Valence bonds for a Heisenberg magnet on a tree of five sites

Site i has spin sᵢ and spin vector Sᵢ (ħ = 1). Enclose the lowest level E₀ of total spin 1/2, for
  (a) H = S₁·S₂ + S₂·S₃ + S₂·S₄ + 2S₄·S₅, with all spins 1/2
  (b) H = 2S₁·S₂ + 2S₂·S₃ + S₂·S₄ + S₄·S₅, with all spins 1/2
  (c) H = S₁·S₂ + S₂·S₃ + S₂·S₄ + S₄·S₅, with all spins 1/2
  (d) H = S₁·S₂ − S₂·S₃ − S₂·S₄ + 2S₄·S₅, with all spins 1/2

Bounds, including those on percentages, are rounded outwards (lower ones down, upper ones up). Percentages come from the rounded numbers as printed.

(a) Let (i j) be the singlet ↑ᵢ↓ⱼ − ↓ᵢ↑ⱼ, and let the unpaired spin point up. A basis is a = (1 2)(3 4), b = (2 3)(4 5), c = (1 2)(4 5), d = (1 4)(2 3), e = (2 5)(3 4). The operator Tᵢⱼ = ½ − 2Sᵢ·Sⱼ is 1 minus the swap, and crossed bonds reduce by (1 3)(2 4) = (1 2)(3 4) + (1 4)(2 3) and (1 3)↑₂ = (1 2)↑₃ + (2 3)↑₁. It turns a, b, c, d, e into
  T₁₂: 2a, −c, 2c, −a, −a
  T₂₃: −d, 2b, −b, 2d, −b
  T₂₄: a + d, b + e, −a − b − d − e, a + d, b + e
  T₄₅: −c, 2b, 2c, −b, −b
Here H = 5/4 + K/2 with K = −T₁₂ − T₂₃ − T₂₄ − 2T₄₅, and
  Ka = −3a + 2c
  Kb = −7b + c − e
  Kc = a + 2b − 6c + d + e
  Kd = 2b − 3d
  Ke = a + 2b − e

The characteristic polynomial is x⁵ + 20x⁴ + 146x³ + 480x² + 705x + 364 = (x² + 8x + 13)(x³ + 12x² + 37x + 28). At x = −7.64 − u, x³ + 12x² + 37x + 28 is −(u³ + 10.92u² + 28.7488u + 0.188…), which has no zero for u ≥ 0, and at x = −7.63 it has the other sign, about 0.098. The factor x² + 8x + 13 first vanishes at −4 − √3 ≈ −5.73. So the lowest root lies between −7.64 and −7.63. Hence −2.57 ≤ E₀ ≤ −2.565. The best single pairing, (1 2)(4 5), has −9/4, so resonance supplies between 12% and 13% of E₀.

(b) Here H = 3/2 + K/2 with K = −2T₁₂ − 2T₂₃ − T₂₄ − T₄₅, and
  Ka = −5a + c + d
  Kb = −7b + 2c − e
  Kc = a + 3b − 6c + d + e
  Kd = a + b − 5d
  Ke = 2a + 2b − e

The characteristic polynomial is x⁵ + 24x⁴ + 214x³ + 872x² + 1577x + 960 = (x + 3)(x + 5)(x³ + 16x² + 71x + 64). At x = −8.64 − u, x³ + 16x² + 71x + 64 is −(u³ + 9.92u² + 18.4688u + 0.0189…), and at x = −8.63 it is about 0.16. The factor x + 5 vanishes at −5 and x + 3 vanishes at −3. So the lowest root lies between −8.64 and −8.63. Hence −2.82 ≤ E₀ ≤ −2.815. The best single pairing, (2 3)(4 5), has −9/4, so resonance supplies between 20% and 21% of E₀.

(c) Here H = 1 + K/2 with K = −T₁₂ − T₂₃ − T₂₄ − T₄₅, and
  Ka = −3a + c
  Kb = −5b + c − e
  Kc = a + 2b − 4c + d + e
  Kd = b − 3d
  Ke = a + b − e

The characteristic polynomial is x⁵ + 16x⁴ + 96x³ + 268x² + 344x + 160 = (x + 2)(x + 4)(x³ + 10x² + 28x + 20). At x = −5.71 − u, x³ + 10x² + 28x + 20 is −(u³ + 7.13u² + 11.6123u + 0.00841…), and at x = −5.7 it is 0.107. The factor x + 4 vanishes at −4 and x + 2 vanishes at −2. So the lowest root lies between −5.71 and −5.7. Hence −1.855 ≤ E₀ ≤ −1.85. The best single pairing, (2 3)(4 5), has −3/2, so resonance supplies between 18% and 20% of E₀.

(d) Here H = 1/4 + K/2 with K = −T₁₂ + T₂₃ + T₂₄ − 2T₄₅, and
  Ka = −a + 2c
  Kb = −b + c + e
  Kc = −a − 2b − 6c − d − e
  Kd = 2a + 2b + 3d
  Ke = a + 2b + e

The characteristic polynomial is x⁵ + 4x⁴ − 14x³ − 32x² + 33x + 44. At x = −5.34 − u, it is −(u⁵ + 22.7u⁴ + 185.716u³ + 646.07…u² + 806.42…u + 2.49…), and at x = −5.33 it is about 5.50. So the lowest root lies between −5.34 and −5.33. Hence −2.42 ≤ E₀ ≤ −2.415. The best single pairing, (1 2)(4 5), has −9/4, so resonance supplies between 6.8% and 7.1% of E₀.